A parabolic quantum dot with Rashba coupling in a magnetic field

An electron in the continuum plane has H = ½π² + 1.125r² + 0.25(σ_xπ_y − σ_yπ_x) + ½σ_z, with π = p + 2(−y, x) for a field B = 4, Pauli matrices σ and ħ = m = e = 1. Enclose E, the second level with J = L_z + σ_z/2 = −3/2.

Bounds, including intermediate ones, are rounded outwards (lower ones down, upper ones up). Relative gaps and percentages come from the printed numbers.

The Fock–Darwin frequencies are Ω = √(2.25 + 4) = 2.5 and Ω ± B/2 = 4.5 and 0.5. With n₊ and n₋ circular quanta, L_z = n₊ − n₋ and the energy is 2.5 + 4.5n₊ + ½n₋ + ½σ_z. The coupling raises n₊ while turning ↑ to ↓, with the squared element (0.25·4.5)²(n₊ + 1)/2.5 = 0.50625(n₊ + 1), and raises n₋ while turning ↓ to ↑, with 0.00625(n₋ + 1). The sector is a chain with energies aᵢ and bonds bᵢ from i to i + 1:
i | n₊, n₋, spin | aᵢ | bᵢ²
0 | 0, 1, ↓ | 2.5 | 0.0125
1 | 0, 2, ↑ | 4 | 0.50625
2 | 1, 2, ↓ | 7.5 | 0.01875
3 | 1, 3, ↑ | 9 | 1.0125
4 | 2, 3, ↓ | 12.5 | 0.025
5 | 2, 4, ↑ | 14 | 1.51875
6 | 3, 4, ↓ | 17.5 | 0.03125

Cutting the chain gives upper bounds. For lower bounds, Cauchy–Schwarz trades each bond b of the tail for shifts −w and −b²/w of its two sites. If the tail then stays above ε, there are at most as many levels below ε as negative pivots dᵢ = aᵢ − ε − bᵢ²/dᵢ₊₁.

Keep 3 sites, with w alternating between 0.0038 and 0.12 from b₂ on. Site 3 becomes 9 − 0.12 − 0.01875/0.0038 ≥ 3.94578, and site 4 becomes 12.5 − 0.0038 − 1.0125/0.12 ≥ 4.05870. Every two sites these rise by 3.4 and 0.78. At ε = 3.86953:
  d₂ = 3.63047 − 0.0038 ≈ 3.62667
  d₁ = 0.13047 − 0.50625/3.62667 ≈ −0.00912086
  d₀ = −1.36953 + 0.0125/0.00912086 ≈ 0.00095
With one negative pivot, E ≥ 3.86953. The plain cut at ε = 3.86968 has
  d₂ = 3.63032
  d₁ = 0.13032 − 0.50625/3.63032 ≈ −0.0091305
  d₀ = −1.36968 + 0.0125/0.0091305 ≈ −0.00064
With two negative pivots, E ≤ 3.86968.

Keep 5 sites, with w alternating between 0.0025 and 0.12 from b₄ on. Site 5 becomes 14 − 0.12 − 0.025/0.0025 ≥ 3.88000000000, and site 6 becomes 17.5 − 0.0025 − 1.51875/0.12 ≥ 4.84125000000. Every two sites these rise by 2.5 and 0.78. At ε = 3.86953828244:
  d₄ = 8.63046171756 − 0.0025 ≈ 8.62796172
  d₃ = 5.13046171756 − 1.0125/8.62796172 ≈ 5.0131107101
  d₂ = 3.63046171756 − 0.01875/5.0131107101 ≈ 3.6267215248764
  d₁ = 0.13046171756 − 0.50625/3.6267215248764 ≈ −0.0091271636175
  d₀ = −1.36953828244 + 0.0125/0.0091271636175 ≈ 0.0000000017
With one negative pivot, E ≥ 3.86953828244. The plain cut at ε = 3.86953828339 has
  d₄ = 8.63046171661
  d₃ = 5.13046171661 − 1.0125/8.63046 ≈ 5.0131447
  d₂ = 3.63046171661 − 0.01875/5.0131447 ≈ 3.62672154929
  d₁ = 0.13046171661 − 0.50625/3.62672154929 ≈ −0.009127163628
  d₀ = −1.36953828339 + 0.0125/0.009127163628 ≈ −0.00000000080
With two negative pivots, E ≤ 3.86953828339.

In exact arithmetic, with gaps relative to the oscillator energy 2.5:
sites | first w | lower | upper | relative gap | seconds
2 | 0.14 | 3.85 | 4.01 | 0.064 | 0.04
3 | 0.0038 | 3.86953 | 3.86968 | 6.0e-5 | 0.03
4 | 0.12 | 3.8695382 | 3.8695415 | 1.3e-6 | 0.04
5 | 0.0025 | 3.86953828244 | 3.86953828339 | 3.8e-10 | 0.04

The eigenstate's weights on sites 0 to 4 are about 0.00638, 0.95677, 0.03682, 2.7e-5 and 3.7e-7 (uncertified). They give ⟨σ_z⟩ ≈ 0.914. Second-order perturbation theory from site 1 gives 4 + 0.0125/1.5 − 0.50625/3.5 ≈ 3.86369, which is below the best lower bound by 0.23% of 2.5.

The lowest level at six values of J:
J | without the coupling | lower | upper
3/2 | 7.5 | 7.23125 | 7.23126
1/2 | 3 | 2.86084 | 2.86085
−1/2 | 2 | 1.99554 | 1.99555
−3/2 | 2.5 | 2.49112 | 2.49113
−5/2 | 3 | 2.98672 | 2.98673
−7/2 | 3.5 | 3.48235 | 3.48236
Of these, J = −1/2 is the lowest. Any other J has n₊ ≥ 2 or n₋ ≥ 4, so its quanta carry at least 2. Completing squares with a share 0.1 of that energy absorbs the coupling, and leaves at least 2.5 + 0.9·2 + min(0.5 − 0.1125/0.1, −0.5 − 0.0125/0.1) ≥ 3.675, so J = −1/2 is the ground state.